10 repelling beads joined by 12 springs

Classical beads a to j move in a plane. Each of the springs ab, bc, cd, cf, de, dg, dj, ef, fg, fj, gh, hi has the energy r²/2, and each of the 45 pairs of beads adds 1/r, r being their distance. Springs can cross. Enclose the lowest energy E₀.

Bounds are rounded outwards (lower ones down, upper ones up), the best c down, and energies in other dimensions up. Unless stated otherwise, gaps come from the printed bounds, and shares of the gap are rounded so that they add up.

For any w > 0, 1/r ≥ m(w) − wr²/2 with m = (3/2)w^(1/3), and equality at w = 1/r³. Giving each pair a weight w leaves Σ m(w) plus a quadratic form in the positions, with the matrix Ω = L − L(w), where L is the springs' graph Laplacian and L(w) that of the weights. So Ω ⪰ 0 proves E₀ ≥ Σ m(w).

Equal weights. The degrees are 1, 2, 3, 4, 2, 4, 3, 2, 1, 2, and det(λ − L) = λ(λ − 2)³(λ − 4)(λ² − 4λ + 1)(λ³ − 10λ² + 25λ − 10). Its lowest nonzero root, 0.2679, must cover the eigenvalue 10w of L(w), so w = 0.02679 and E₀ ≥ 20.19.

Paths. There are 12, 13, 10, 7, 2, 1 pairs at graph distances D = 1, 2, 3, 4, 5, 6. Try w = c/D³. By Cauchy–Schwarz a pair's r² is at most D times the sum of r² along a shortest path, so it loads each spring there by c/D², shared equally among such paths. The loads, divided by c, are
bc gh: 1 + 3/4 + 5/9 + 4/16 + 2/25 + 1/36 = 2.6633
cd cf dg fg: 1 + (11/4)/4 + 3/9 + (5/2)/16 + 1/25 + (1/2)/36 = 2.231
ab hi: 1 + 1/4 + 2/9 + 3/16 + 1/25 + 1/36 = 1.7275
de dj ef fj: 1 + (7/4)/4 + 1/9 + 1/16 = 1.6111
Loads up to 1 keep Ω ⪰ 0, so c ≈ 0.3755. The unrounded c gives m ≈ 1.0821, 0.5411, 0.3607, 0.2705, 0.2164, 0.1804 and E₀ ≥ 26.13. Testing Ω directly allows c = 0.4628, for 28.02.

Free weights. E is convex in the Gram matrix of the beads, so its minimum in 9 dimensions is easy to find, and its unrounded distances give the best w, here rounded down.
pairs | D | r | w | m | r in 2D
ab hi | 1 | 1.177 | 0.613 | 1.2742 | 1.17
bc gh | 1 | 1.476 | 0.311 | 1.0163 | 1.47
cd cf dg fg | 1 | 1.385 | 0.376 | 1.0826 | 1.08–1.73
de dj ef fj | 1 | 1.185 | 0.6 | 1.2651 | 1.01–1.30
ac gi | 2 | 2.653 | 0.0535 | 0.5652 | 2.65
bd bf dh fh | 2 | 2.810 | 0.045 | 0.5335 | 2.54–3.20
ce cj eg gj | 2 | 1.873 | 0.152 | 0.8005 | 1.60–1.92
cg | 2 | 2.345 | 0.0775 | 0.6395 | 2.77
df | 2 | 1.013 | 0.961 | 1.4802 | 0.79
ej | 2 | 1.699 | 0.204 | 0.8830 | 2.19
ad af di fi | 3 | 3.973 | 0.0159 | 0.3772 | 3.71–4.37
be bj eh hj | 3 | 3.194 | 0.0307 | 0.4697 | 2.88–3.24
bg ch | 3 | 3.756 | 0.0188 | 0.3989 | 4.25
ae aj ei ij | 4 | 4.317 | 0.0124 | 0.3472 | 3.99–4.36
ag ci | 4 | 4.911 | 0.00844 | 0.3054 | 5.42
bh | 4 | 5.088 | 0.00759 | 0.2948 | 5.72
ah bi | 5 | 6.200 | 0.00419 | 0.2418 | 6.89
ai | 6 | 7.284 | 0.00258 | 0.2057 | 8.07
Ω has the diagonal 0.262, 0.894, 1.475, 0.965, 0.206, 0.965, 1.475, 0.894, 0.262, 0.206, and exact elimination finds only the positive pivots 0.262, 0.322, 0.308, 0.146, 0.004, 0.008, 0.169, 0.05, 0.0005. So E₀ ≥ 30.61. Weights of 14 digits (<0.01 s) give 30.62, and with the best of 150 descents in 2D,
30.62 ≤ E₀ ≤ 31.25.

Relative to the upper bound, the gap is 35% with equal weights, 16% with paths, 10% with the best c and 2.0% with free weights. The relaxed optimum spans 4 dimensions (numerically), with Σx² = 42.2, 5.85, 1.44, 0.513 along its principal axes. The trial has Σx² = 53.0, 2.42. Of the gap, from unrounded values, 1.2% is the quadratic form Ω, and the tangents lose 98.8%, led by the rows of cd (38.5%), de (13.9%) and df (13.4%). The best energies found in 1D (38.94) and in 3D (30.75) obey the same bound.